Temple and Schur bounds for Fe₄ as a sulfide-bridged chain

All 4 sites are Fe²⁺ (s = 2). H = Σ J Sᵢ·Sⱼ over 3 bonds (model values, cm⁻¹):
J = 150 on 2–3, 3–4
J = 100 on 1–2
Bound E(S), the lowest energy of total spin S, and find the ground state's spin.

Bounds are rounded outwards (lower ones down, upper ones up), and the squared elements w and the terms of Schur's sum are rounded up. Errors and differences come from the printed numbers.

With S(…) summing spins, H is H₀ = 150 S(2,4)·S₃ plus V = 100 S₁·S₂. If S(2,4) and S(2,3,4) have spins a and b, H₀ has Kambe's levels ε = −75 a(a+1) + 75 b(b+1) − 450. Also 100 S₁·S₂ ≥ −100×2×(2 + 1) = −600.

By Weyl, a sector's nth level is at least its nth ε − 600; ρ is this bound for n = 2. Its first Kambe state has ⟨H⟩ = η ≥ E, where each bond of V adds J × projection factors × the dot product of the groups it joins. V's squared elements w to other states follow from 6j symbols, and only nonzero ones are listed. Temple gives E ≥ η − Σw/(ρ − η) if η < ρ. The Schur complement gives E ≥ L if L < ρ and Σ w/(ε − 600 − L) ≤ η − L.

S = 0, 5 multiplets: (a, b) = (4, 2) at ε = −1500, (3, 2) at −900, (2, 2) at −450, (1, 2) at −150, …
  η = −1500 + 100×(5/6)×(−6) = −2000, and ρ = −1500.
  To (3, 2) at −900: w = 100²×9/7 < 12858
  Temple: E ≥ −2000 − 12858/500 ≥ −2025.8.
  Schur: L = −2024.6 works, as 12858/524.6 ≤ 24.52 ≤ 24.6.

S = 1, 12 multiplets: (a, b) = (4, 2) at ε = −1500, (3, 1) at −1200, (4, 3) at −1050, (3, 2) at −900, …
  η = −1500 + 100×(5/6)×(−5) = −5750/3, between −1916.67 and −1916.66, and ρ = −1800.
  To (3, 1) at −1200: w = 100²×81/70 < 11572
  To (4, 3) at −1050: w = 100²×5/9 < 5556
  To (3, 2) at −900: w = 100²×25/28 < 8929
  To (3, 3) at −450: w = 100²×1/105 < 95.24
  Temple: E ≥ −1916.67 − 26152.24/116.66 ≥ −2140.9, worse than Weyl's −2100.
  Schur: L = −2006.2 works, as 11572/206.2 + 5556/356.2 + 8929/506.2 + 95.24/956.2 ≤ 56.13 + 15.6 + 17.64 + 0.1 = 89.47 ≤ 89.53.

S = 2, 16 multiplets: (a, b) = (4, 2) at ε = −1500, (3, 1) at −1200, (4, 3) at −1050, (2, 0) at −900, …
  η = −1500 + 100×(5/6)×(−3) = −1750, and ρ = −1800.
  To (3, 1) at −1200: w = 100²×27/10 = 27000
  To (4, 3) at −1050: w = 100²×10/7 < 14286
  To (3, 2) at −900: w = 100²×9/28 < 3215
  To (3, 3) at −450: w = 100²×6/245 < 244.9
  Temple fails, as η ≥ ρ.
  Schur: L = −1965.6 works, as 27000/165.6 + 14286/315.6 + 3215/465.6 + 244.9/915.6 ≤ 163.05 + 45.27 + 6.91 + 0.27 = 215.5 ≤ 215.6.

S = 3, 17 multiplets: (a, b) = (4, 2) at ε = −1500, (3, 1) at −1200, (4, 3) at −1050, (3, 2) at −900, …
  η = −1500 + 0 = −1500, and ρ = −1800.
  To (3, 1) at −1200: w = 100²×108/35 < 30858
  To (4, 3) at −1050: w = 100²×15/7 < 21429
  To (3, 3) at −450: w = 100²×9/245 < 367.4
  Temple fails, as η ≥ ρ.
  Schur: L = −1898.9 works, as 30858/98.9 + 21429/248.9 + 367.4/848.9 ≤ 312.02 + 86.1 + 0.44 = 398.56 ≤ 398.9.

Diagonalization certifies −2016.3491 ≤ E(0) ≤ −2016.3490. Errors from that upper end, relative to η − E ≈ −2000 + 2016.349 = 16.349, with Schur and Ritz keeping the lowest Kambe states exactly:
  Weyl: ≥ −2100 (512%)
  Temple: ≥ −2025.8 (58%)
  1 state: ≥ −2024.6 (50%), ≤ −2000 (100%)
  2 states: ≥ −2016.62 (1.7%), ≤ −2015.76 (3.6%)
  3 states: ≥ −2016.3564 (0.045%), ≤ −2016.331 (0.11%)
Second-order perturbation theory, −2000 − 12858/600 ≈ −2021.4, is too low by 31% of η − E.

For other spins Weyl gives E(4) ≥ −2100 from (4, 2), E(5) ≥ −1650 from (4, 3), E(6) ≥ −1050 from (4, 4), and no less for the rest. Schur improves that to E(4) ≥ −1690.3. So S = 0 is lowest, by between −2006.2 + 2016.349 = 10.149 and −1916.66 + 2016.3491 = 99.6891 cm⁻¹.